A dilute two-dimensional Bose gas with one repulsive step

Spinless bosons fill the plane, with ħ = mass = 1 and a pair potential v(r) that is 16 up to r = 1 and 0 beyond. We bound the ground-state energy per particle, e, in the thermodynamic limit, at the densities n = 0.00005, n = 5×10⁻⁷, n = 2×10⁻¹⁵ and n = 5×10⁻³⁷.

Bounds on e are rounded outwards (lower ones down, upper ones up), and the gaps between them come from the printed numbers. Each k² is rounded down.

Solve ∇²f = vf outwards, with I₀(κr) and K₀(κr), κ = √v: κ = 4 gives f′/f = 3.454 at r = 1. Matching ln(r/a) gives the scattering length a = exp(−1/3.454) = 0.7486. Energies marked * are in units of the dilute limit, 2πn/|ln na²|.

Dyson's lemma. If −∇²f + vf = k²f has f > 0 and f′ ≥ 0 up to R, then integrating along rays in the other particles' Voronoi cells gives H ≥ k²X/2, where X counts the particles with a neighbour within R. The others form a packing, so their share is at most 2/(√3 nR²) (Thue), and e ≥ k²(1 − share)/2.

From above, take such an f with f′(b) just above 0, scaled to 1 from b on. Its product over pairs has e = (n/2)∫g(v − ½∇²ln f) (Jackson–Feenberg). The bracket is nonnegative, and as f ≤ 1 the pair distribution obeys g ≤ f²/(1 − h)², with h = n∫(1 − f²). So e ≤ e₂/(1 − h)², where e₂ = (n/2)∫(f′² + vf²).

Quantity | n = 0.00005 | n = 5×10⁻⁷ | n = 2×10⁻¹⁵ | n = 5×10⁻³⁷
na² | 0.0000280 | 2.80×10⁻⁷ | 1.12×10⁻¹⁵ | 2.80×10⁻³⁷
R | 220 | 2100 | 3.4×10⁷ | 2.1×10¹⁸
k² | 0.00000832 | 6.29×10⁻⁸ | 1.02×10⁻¹⁶ | 1.08×10⁻³⁸
packed share | 0.477 | 0.5237 | 0.499 | 0.5237
e* ≥ | 0.0725 | 0.0719 | 0.0699 | 0.0689
b | 60 | 600 | 10⁷ | 6×10¹⁷
h | 0.0671 | 0.0436 | 0.01951 | 0.00691
e₂* | 1.2570 | 1.1678 | 1.06452 | 1.0269
e* ≤ | 1.4444 | 1.2768 | 1.1074 | 1.0413

Cells (Lieb–Yngvason). In Neumann cells of side ℓ, keep a share η of the kinetic energy, with gap Δ = ηπ²/(2ℓ²), and turn the rest into UX, with U = (1 − η)k²/2. In the constant state |0⟩ of p particles, let q be the chance that a pair is within R, and q₀ ≤ 1 its value without walls. Then ⟨X⟩ ≥ x = p(q/q₀)(1 − (1 − q₀)^(p−1)), and counting pairs gives ⟨X²⟩/⟨X⟩ ≤ w = min(p, p(p − 1)q[2 + (p − 2)(4q₀ + (p − 3)q)]/x). Since X ≥ X|0⟩⟨0|X/⟨X⟩, the cell's energy Eₚ is at least the smaller root of E² − (Δ + Uw)E + ΔUx, and E₁ = 0. If Eₚ ≥ μp − c up to a p at which Eₚ ≥ μp, superadditivity extends that to all p, and e ≥ μ − c/(nℓ²). The tables show a few p, and their x, w and Eₚ* use unrounded inputs.

n = 0.00005: ℓ = 200, R = 65, k² = 0.000126 and η = 0.64 give Δ* = 2.63, U* = 0.757 and q = 0.2459. Take μ* = 0.2229.
p | 2 | 3 | 5
x | 0.4917 | 1.230 | 2.966
w | 2.000 | 3.000 | 5.000
Eₚ* | 0.2516 | 0.5653 | 1.115
Eₚ* − μ*p | −0.1942 | −0.1034 | 0.0005
The worst of all p ≤ 5 is p = 1, so e* ≥ 0.2229 − 0.2229/2, which certifies 0.111.

n = 5×10⁻⁷: ℓ = 2000, R = 600, k² = 9.31×10⁻⁷ and η = 0.61 give Δ* = 3.61, U* = 0.872 and q = 0.2148. Take μ* = 0.2675.
p | 2 | 4 | 6
x | 0.4296 | 1.917 | 3.693
w | 2.000 | 4.000 | 6.000
Eₚ* | 0.2658 | 0.9883 | 1.608
Eₚ* − μ*p | −0.2692 | −0.0817 | 0.003
The worst of all p ≤ 6 is p = 2, so e* ≥ 0.2675 − 0.2692/2, which certifies 0.132.

n = 2×10⁻¹⁵: ℓ = 3.3×10⁷, R = 1.1×10⁷, k² = 1.04×10⁻¹⁵ and η = 0.39 give Δ* = 4.84, U* = 0.869 and q = 0.2565. Take μ* = 0.3397.
p | 2 | 4 | 6
x | 0.5129 | 2.128 | 3.893
w | 2.000 | 4.000 | 6.000
Eₚ* | 0.3462 | 1.271 | 2.045
Eₚ* − μ*p | −0.3332 | −0.0878 | 0.0068
The worst of all p ≤ 6 is p = 1, so e* ≥ 0.3397 − 0.3397/2.178, which certifies 0.183.

n = 5×10⁻³⁷: ℓ = 2×10¹⁸, R = 6.9×10¹⁷, k² = 1.03×10⁻³⁷ and η = 0.23 give Δ* = 7.60, U* = 1.06 and q = 0.2715. Take μ* = 0.47419.
p | 2 | 4 | 6
x | 0.5430 | 2.192 | 3.938
w | 2.000 | 4.000 | 6.000
Eₚ* | 0.47397 | 1.7527 | 2.8609
Eₚ* − μ*p | −0.47441 | −0.14406 | 0.01576
The worst of all p ≤ 6 is p = 2, so e* ≥ 0.47419 − 0.47441/2, which certifies 0.236.

Result | n = 0.00005 | n = 5×10⁻⁷ | n = 2×10⁻¹⁵ | n = 5×10⁻³⁷
e* ≥, cells reoptimized for Temple's Ux(Δ − Uw)/(Δ − Ux) | 0.0799 | 0.0874 | 0.153 | 0.219
best gap/upper bound | 92% | 90% | 83% | 77%